Gap of a frustration-free condensate with 6 modes

N bosons with annihilators a, b, c, d, e, f have the Hamiltonian H/N, where H = 2B₁†B₁ + 2B₂†B₂ + B₃†B₃ + B₄†B₄ + B₅†B₅ + 2B₆†B₆ + B₇†B₇ and
B₁ = ac − b²
B₂ = 2ae − bd
B₃ = af − be
B₄ = 2af − cd
B₅ = 2be − cd
B₆ = bf − ce
B₇ = df − 2e²
Bound the least nonzero level Δ as N → ∞.

All bounds are rounded outwards (lower ones down, upper ones up). The percentage width comes from the printed bounds.

H is a sum of positive terms hᵢⱼ, one for each pair of particles. On monomials in the creation operators it acts by differentiation, and is an integer matrix. It conserves n(b) + 2n(c) − 2n(d) − n(e) and n(b) + 2n(c) − n(d) + n(f). Two particles: H = [[2,−4], [−2,4]] on ac,b²; H = [[8,−4], [−4,2]] on ae,bd; H = [[5,−1,−2], [−1,5,−2], [−2,−2,2]] on af,be,cd; H = [[2,−2], [−2,2]] on bf,ce; H = [[1,−4], [−2,8]] on df,e²; and H = 0 on any other pair. So a pair term has norm 10.

Upper bounds. A condensate φ on which every B vanishes has zero energy. Move one boson to an eigenvector of the weighted sum of ∇B∇Bᵀ/|φ|². That state is an eigenstate of H/N up to an error of order 1/√N, so each nonzero eigenvalue x is at least Δ. A search for condensates with low x gave these examples. By amplitudes a:b:c:d:e:f,
0:0:0:1:0:0 has [[0,0,0,0,0,0], [0,2,0,0,0,0], [0,0,2,0,0,0], [0,0,0,0,0,0], [0,0,0,0,0,0], [0,0,0,0,0,1]], x³(x − 1)(x − 2)² = 0, so Δ ≤ 1.
0:0:0:0:0:1 has [[5,0,0,0,0,0], [0,2,0,0,0,0], [0,0,0,0,0,0], [0,0,0,1,0,0], [0,0,0,0,0,0], [0,0,0,0,0,0]], x³(x − 1)(x − 2)(x − 5) = 0, so Δ ≤ 1.
1:0:0:6:0:0 has [[0,0,0,0,0,0], [0,72,0,0,−24,0], [0,0,74,0,0,−12], [0,0,0,0,0,0], [0,−24,0,0,8,0], [0,0,−12,0,0,41]]/37, x³(37x − 80)(1369x² − 4255x + 2890) = 0, so Δ ≤ 1.003.
0:0:1:0:0:3 has [[47,0,0,−6,0,0], [0,18,0,0,−6,0], [0,0,0,0,0,0], [−6,0,0,11,0,0], [0,−6,0,0,2,0], [0,0,0,0,0,0]]/10, x³(x − 2)(100x² − 580x + 481) = 0, so Δ ≤ (29 − 6√10)/10 ≤ 1.003.
1:3:9:0:0:0 has [[162,−108,18,0,0,0], [−108,72,−12,0,0,0], [18,−12,2,0,0,0], [0,0,0,180,−66,−18], [0,0,0,−66,215,−57], [0,0,0,−18,−57,23]]/91, x³(91x − 236)(8281x² − 38038x + 39856) = 0, so Δ ≤ 1.618.
0:0:0:32:4:1 has [[133,−516,−64,0,0,0], [−516,2130,−264,0,0,0], [−64,−264,2080,0,0,0], [0,0,0,1,−16,32], [0,0,0,−16,256,−512], [0,0,0,32,−512,1024]]/1041, x³(347x − 427)(361227x² − 1507021x + 1550094) = 0, so Δ ≤ 427/347.

Lower bounds. H² sums products of pair terms that coincide (≥ 0), share one particle (T) or are disjoint (R ≥ 0). If T + tR ≥ κH for n particles and some fixed t, averaging over the n-subsets of N particles gives T + tR(n − 3)/(N − 3) ≥ κH(N − 2)/(n − 2). For large N the left side is at most H², so Δ ≥ κ/(n − 2). For n = 3, κ is the least generalized eigenvalue away from the zero mode. On the classes of connected states on which H acts, leaving out repeated spectra:
a²c,ab²: H = [[4,−4], [−4,4]], T = [[8,−8], [−8,8]], κ = 2
a²e,abd: H = [[16,−4], [−8,2]], T = [[128,−32], [−64,16]], κ = 8
a²f,abe,acd,b²d: H = [[10,−1,−2,0], [−2,13,−2,−8], [−4,−2,4,−4], [0,−4,−2,8]], T = [[50,−13,−14,16], [−26,97,−2,−80], [−28,−2,12,−8], [16,−40,−4,40]], 11κ³ − 155κ² + 584κ − 452 = 0, κ = 1.040
abf,ace,b²e,bcd: H = [[7,−2,−2,−2], [−2,12,−4,−4], [−1,−2,14,−2], [−2,−4,−4,4]], T = [[21,−18,−14,2], [−18,72,−60,−12], [−7,−30,130,−14], [2,−12,−28,12]], 4κ³ − 67κ² + 312κ − 369 = 0, κ = 1.811
acf,b²f,bce,c²d: H = [[7,−4,−1,−4], [−2,8,−2,0], [−1,−4,7,−4], [−2,0,−2,4]], T = [[24,−32,8,−16], [−16,40,−20,16], [8,−40,28,−16], [−8,16,−8,8]], 4κ³ − 37κ² + 70κ − 16 = 0, κ = 0.2645
adf,ae²,bde,cd²: H = [[6,−4,−1,−4], [−2,24,−4,0], [−1,−8,7,−4], [−2,0,−2,4]], T = [[14,−76,17,−12], [−38,384,−82,24], [17,−164,40,−16], [−6,24,−8,8]], 11κ³ − 206κ² + 421κ − 190 = 0, κ = 0.6522
aef,bdf,be²,cde: H = [[13,−4,−2,−2], [−4,5,−4,−2], [−1,−2,18,−2], [−2,−2,−4,4]], T = [[81,−24,−26,−10], [−24,16,−40,6], [−13,−20,210,−26], [−10,6,−52,12]], 23κ³ − 435κ² + 2091κ − 1751 = 0, κ = 1.057
af²,bef,cdf,ce²: H = [[10,−1,−2,0], [−2,7,−2,−4], [−4,−2,3,−4], [0,−2,−2,12]], T = [[50,−7,−12,12], [−14,25,4,−52], [−24,4,8,−16], [12,−26,−8,72]], 23κ³ − 293κ² + 1000κ − 640 = 0, κ = 0.8277
d²f,de²: H = [[2,−4], [−4,8]], T = [[2,−4], [−4,8]], κ = 1
def,e³: H = [[1,−12], [−2,24]], T = [[16,−192], [−32,384]], κ = 16
So Δ ≥ 0.264.
For n = 4, t = 1, κ is the least generalized eigenvalue away from the zero mode. On the worst classes of connected states on which H acts, leaving out repeated spectra:
ac²f,b²cf,bc²e,c³d: H = [[9,−4,−1,−6], [−4,8,−4,0], [−1,−4,9,−6], [−2,0,−2,6]], T + R = [[56,−40,16,−48], [−40,56,−48,48], [16,−48,64,−48], [−16,16,−16,24]], 5κ³ − 77κ² + 300κ − 256 = 0, κ = 1.187
acf²,b²f²,bcef,c²df,c²e²: H = [[12,−4,−1,−4,0], [−2,12,−2,0,0], [−2,−8,9,−4,−8], [−4,0,−2,5,−4], [0,0,−2,−2,16]], T + R = [[98,−64,1,−40,24], [−32,112,−32,16,16], [2,−128,77,−8,−152], [−40,32,−4,24,−32], [12,16,−38,−16,176]], 105κ⁴ − 3241κ³ + 33536κ² − 129128κ + 134848 = 0, κ = 1.634
ad²f,ade²,bd²e,cd³: H = [[7,−4,−1,−6], [−4,24,−8,0], [−1,−8,9,−6], [−2,0,−2,6]], T + R = [[30,−80,34,−36], [−80,424,−180,72], [34,−180,88,−48], [−12,24,−16,24]], 13κ³ − 303κ² + 1198κ − 1144 = 0, κ = 1.461
af³,bef²,cdf²,ce²f: H = [[15,−1,−2,0], [−3,9,−2,−4], [−6,−2,4,−4], [0,−4,−4,12]], T + R = [[150,−14,−24,12], [−42,58,8,−60], [−72,8,18,−20], [36,−60,−20,88]], 14κ³ − 291κ² + 1706κ − 2180 = 0, κ = 1.763
So Δ ≥ 0.593.

Lower bounds on Δ as n grows. Knabe's version uses only the n-particle gap ε and the pair term's norm, and the other columns are κ/(n − 2):
n | largest matrix | gap ε of H ≥ | Knabe (ε − 10)/(n − 2) | t = 0 | t = 1 | t = 100 | seconds
3 | 4 | 6 | none | 0.264 | 0.264 | 0.264 | 0.1
4 | 8 | 6.876 | none | 0.593 | 0.593 | 0.593 | 0.2
5 | 10 | 8 | none | 0.777 | 0.777 | 0.777 | 0.4
7 | 20 | 10.59 | 0.118 | 0.854 | 0.854 | 0.854 | 0.8
10 | 47 | 14.3 | 43/80 | 0.908 | 0.908 | 0.908 | 2

So 0.908 ≤ Δ ≤ 1, a width of 9.2% of the upper bound. A worst state (uncertified) at n = 10, t = 100 has mean composition 6:3:1:80:5:5%, against 0:0:0:100:0:0% for the nearest tied best condensate above.